A ferromagnet with one antiferromagnetic bond on a graph of six sites and eight bonds

For spins ½, Dᵢⱼ = 1/4 − Sᵢ·Sⱼ projects a pair on its singlet. Up to which K is the polarized state, of energy 0, a ground state?
  (a) H = 4D₁₂ + 4D₁₃ + 2D₁₄ + 4D₃₅ + 2D₄₅ + D₄₆ + 2D₅₆ − K·D₂₅
  (b) H = D₁₂ + D₁₃ + D₁₄ + D₂₅ + D₃₅ + D₄₆ + 4D₅₆ − K·D₄₅
  (c) H = D₁₂ + D₁₃ + D₁₄ + D₃₅ + 4D₄₅ + 2D₄₆ + 4D₅₆ − K·D₂₅
  (d) H = 4D₁₂ + D₁₃ + D₁₄ + 4D₂₅ + 4D₃₅ + D₄₅ + D₄₆ − K·D₅₆

Bounds are rounded outwards (lower ones down, upper ones up).

(a) By the octopus inequality of Caputo, Liggett and Richthammer, a star of positive couplings obeys Σᵢ JᵢDₖᵢ ≥ Σ JᵢJⱼDᵢⱼ/ΣJ, summed over the pairs of its ends, just as a star of conductances equals a mesh. Remove sites 3, 6, 4 and 1 in turn:
  4D₁₃ + 4D₃₅ ≥ 2D₁₅
  D₄₆ + 2D₅₆ ≥ (2/3)D₄₅, making (8/3)D₄₅
  2D₁₄ + (8/3)D₄₅ ≥ (8/7)D₁₅, making (22/7)D₁₅
  4D₁₂ + (22/7)D₁₅ ≥ (44/25)D₂₅
So H ≥ (44/25 − K)D₂₅, whatever the number of flipped spins.

One flipped spin with amplitudes cᵢ has 2⟨ψ|Dᵢⱼ|ψ⟩ = (cᵢ − cⱼ)². Take the network's voltages, in reverse order: c₂ = 25, c₅ = 0,
  c₁ = (14c₂ + 11c₅)/25 = 14
  c₄ = (3c₁ + 4c₅)/7 = 6
  c₆ = (c₄ + 2c₅)/3 = 2
  c₃ = (c₁ + c₅)/2 = 7
Then 2⟨ψ|H|ψ⟩ = 4·11² + 4·7² + 2·8² + 4·7² + 2·6² + 4² + 2·2² − 25²K = 1100 − 625K. The threshold is exactly K = 44/25 = 1.76.

Subtracting the mean of c leaves this unchanged, and makes the squared norm 910 − 54²/6 = 424. At K = 2, then, the ground-state energy is at least 44/25 − 2 = −0.24 and at most (1100 − 1250)/(2·424) = −75/424 ≤ −0.1768. Numerically (uncertified) it is −0.180.

(b) Remove sites 2, 3, 1 and 6 in turn:
  D₁₂ + D₂₅ ≥ (1/2)D₁₅
  D₁₃ + D₃₅ ≥ (1/2)D₁₅, making D₁₅
  D₁₄ + D₁₅ ≥ (1/2)D₄₅
  D₄₆ + 4D₅₆ ≥ (4/5)D₄₅, making (13/10)D₄₅
So H ≥ (13/10 − K)D₄₅.

The voltages are c₄ = 20, c₅ = 0,
  c₆ = (c₄ + 4c₅)/5 = 4
  c₁ = (c₄ + c₅)/2 = 10
  c₃ = (c₁ + c₅)/2 = 5
  c₂ = (c₁ + c₅)/2 = 5
Then 2⟨ψ|H|ψ⟩ = 5² + 5² + 10² + 5² + 5² + 16² + 4·4² − 20²K = 520 − 400K. The threshold is exactly K = 13/10 = 1.3.

The squared norm becomes 566 − 44²/6 = 730/3. At K = 2, then, the ground-state energy is at least 13/10 − 2 = −7/10 = −0.7 and at most (520 − 800)/(2·(730/3)) = −42/73 ≤ −0.5753. Numerically it is −0.593.

(c) Remove sites 3, 6, 4 and 1 in turn:
  D₁₃ + D₃₅ ≥ (1/2)D₁₅
  2D₄₆ + 4D₅₆ ≥ (4/3)D₄₅, making (16/3)D₄₅
  D₁₄ + (16/3)D₄₅ ≥ (16/19)D₁₅, making (51/38)D₁₅
  D₁₂ + (51/38)D₁₅ ≥ (51/89)D₂₅
So H ≥ (51/89 − K)D₂₅.

The voltages are c₂ = 89, c₅ = 0,
  c₁ = (38c₂ + 51c₅)/89 = 38
  c₄ = (3c₁ + 16c₅)/19 = 6
  c₆ = (c₄ + 2c₅)/3 = 2
  c₃ = (c₁ + c₅)/2 = 19
Then 2⟨ψ|H|ψ⟩ = 51² + 19² + 32² + 19² + 4·6² + 2·4² + 4·2² − 89²K = 4539 − 7921K. The threshold is exactly K = 51/89 ≈ 0.5730.

The squared norm becomes 9766 − 154²/6 = 17440/3. At K = 1, then, the ground-state energy is at least 51/89 − 1 = −38/89 ≥ −0.4270 and at most (4539 − 7921)/(2·(17440/3)) ≤ −0.2908. Numerically it is −0.298.

(d) Remove sites 2, 3, 1 and 4 in turn:
  4D₁₂ + 4D₂₅ ≥ 2D₁₅
  D₁₃ + 4D₃₅ ≥ (4/5)D₁₅, making (14/5)D₁₅
  D₁₄ + (14/5)D₁₅ ≥ (14/19)D₄₅, making (33/19)D₄₅
  (33/19)D₄₅ + D₄₆ ≥ (33/52)D₅₆
So H ≥ (33/52 − K)D₅₆.

The voltages are c₅ = 104, c₆ = 0,
  c₄ = (33c₅ + 19c₆)/52 = 66
  c₁ = (5c₄ + 14c₅)/19 = 94
  c₃ = (c₁ + 4c₅)/5 = 102
  c₂ = (c₁ + c₅)/2 = 99
Then 2⟨ψ|H|ψ⟩ = 4·5² + 8² + 28² + 4·5² + 4·2² + 38² + 66² − 104²K = 6864 − 10816K. The threshold is exactly K = 33/52 ≈ 0.6346.

The squared norm becomes 44213 − 465²/6 = 16351/2. At K = 1, then, the ground-state energy is at least 33/52 − 1 = −19/52 ≥ −0.3654 and at most (6864 − 10816)/(2·(16351/2)) ≤ −0.2416. Numerically it is −0.248.